Stability against breakup of charges (−1, −2, +2, +2) of masses (10, 3, 1, 1) in a plane

Four point charges move in a continuous plane, with H = Σ pᵢ²/2mᵢ + Σᵢ<ⱼ qᵢqⱼ/rᵢⱼ and ħ = 1. Particles 1 to 4 have charges −1, −2, +2, +2 and masses 10, 3, 1, 1. E is the bottom of the spectrum, at zero total momentum, with identical particles symmetric in space. Labels such as 13 name groups of particles. Is there a bound state, and by how much?

All bounds are rounded outwards (lower ones down, upper ones up), with T and the required −V rounded up. Percentages come from the printed numbers and, except the first trial function's, are rounded down.

By the HVZ theorem the continuum starts at the lowest breakup into two fragments. A trial energy proves binding only against lower bounds on those. A fragment with no attraction counts as 0, and a pair with attraction −g/r and ν = 1/mᵢ + 1/mⱼ has −2g²/ν. Triples are bounded below by a verified local energy (Barta) or by their pairs. Upper bounds come from Gaussians or from their own breakups. Rounded outwards:
13, 14: g = 2, ν = 1.1, energy [−7.273, −7.272]
23, 24: g = 4, ν = 4/3, energy −24
123, 124: [−24.381, −24.177], at least 0.73% below its pair 23
134: [−7.291, −7.272], not shown to be below its pair 13
234: [−27.002, −26.730], at least 11% below its pair 23

The breakups, up to symmetry, are:
fragments | their charges | energy
13 + 24 | +1, 0 | [−31.273, −31.272]
234 + 1 | +2, −1 | [−27.002, −26.730]
123 + 4 | −1, +2 | [−24.381, −24.177]
134 + 2 | +3, −2 | [−7.291, −7.272]
12 + 34 | −3, +4 | 0
The lowest is 13 + 24.

A first trial function is exp(−Σ aᵢⱼrᵢⱼ²), with a₁₃ = a₁₄ = 2.2, a₂₃ = a₂₄ = 6.2 and the rest zero. Its kinetic energy is Σaν ≈ (2 × 2.2 × 1.1 + 2 × 6.2 × 4/3) ≈ 21.4. Each ⟨1/r⟩ is √(2π/Ω), where Ω is the pair's resistance in a network of conductances aᵢⱼ: Ω₁₂ = 0.3079, Ω₁₃ = Ω₁₄ = 0.2868, Ω₂₃ = Ω₂₄ = 0.1402, Ω₃₄ = 0.2381. The potential energy is 2 × 4.517 − 4 × 4.681 − 8 × 6.694 + 4 × 5.137 ≈ −42.7. The total, about −21.3, is 32% short of −31.273.

Sums of such Gaussians, symmetrized and with every aᵢⱼ locally optimized as a random search adds terms, under a growing cap on their widths, give in ball arithmetic the upper bounds U. Margins are relative, and rounded down.
Gaussians | U | margin below −31.273 | seconds
1 | −26.9 | −14.0% | 0.02
3 | −32.5 | 3.92% | 0.08
8 | −35.0 | 11.9% | 0.3
20 | −35.730 | 14.2% | 0.9
60 | −35.862 | 14.6% | 2.7
200 | −35.872 | 14.7% | 12

U first passes −31.273 with three Gaussians. The system is bound, by at least 4.59. A separate splitting of H into triples gives E ≥ −43.57, so the binding energy is at most 12.3.

In the last trial state (⟨1/r⟩ is rounded so as to raise the energy, and ⟨r⟩ is uncertified):
pairs | qᵢqⱼ | ⟨1/r⟩ | ⟨r⟩ | ⟨r⟩ of the pair alone
12 | +2 | 5.1258 | 0.282 | –
13, 14 | −2 | 6.5809 | 0.282 | 0.275
23, 24 | −4 | 9.1601 | 0.236 | 0.167
34 | +4 | 4.4019 | 0.353 | –
Its potential energy is thus V ≤ −71.745, and its kinetic energy is found to be T ≤ 10.573/m₁ + 22.921/m₂ + 13.588/m₃ + 13.588/m₄. For other masses the same state, best dilated, gives E ≤ −V²/(4T). That proves binding if it's below each breakup whose fragments don't have opposite charges, since a 1/r tail binds any that do. For example:
change | T | E ≤ | those breakups ≥ | verdict
m₁ × 0.8 | 36.138 | −35.60 | −31.12 (13 + 24) | bound
m₁ × 1.25 | 35.663 | −36.08 | −31.41 (13 + 24) | bound
m₂ × 0.8 | 37.784 | −34.05 | −29.87 (13 + 24) | bound
m₂ × 1.25 | 34.346 | −37.46 | −32.54 (13 + 24) | bound
m₃ × 0.8 | 39.271 | −32.76 | −29.93 (13 + 24) | bound
m₃ × 1.25 | 33.157 | −38.81 | −35.51 (14 + 23) | bound
m₃ and m₄ × 0.8 | 42.668 | −30.15 | −26.14 (13 + 24) | bound
m₃ and m₄ × 1.25 | 30.439 | −42.27 | −37.13 (13 + 24) | bound
At the original masses it's enough that −V ≥ 66.990 > √(4 × 35.874 × 31.273). The repulsions add up to at most 27.86 and can only raise thresholds, so they could all be 17% stronger.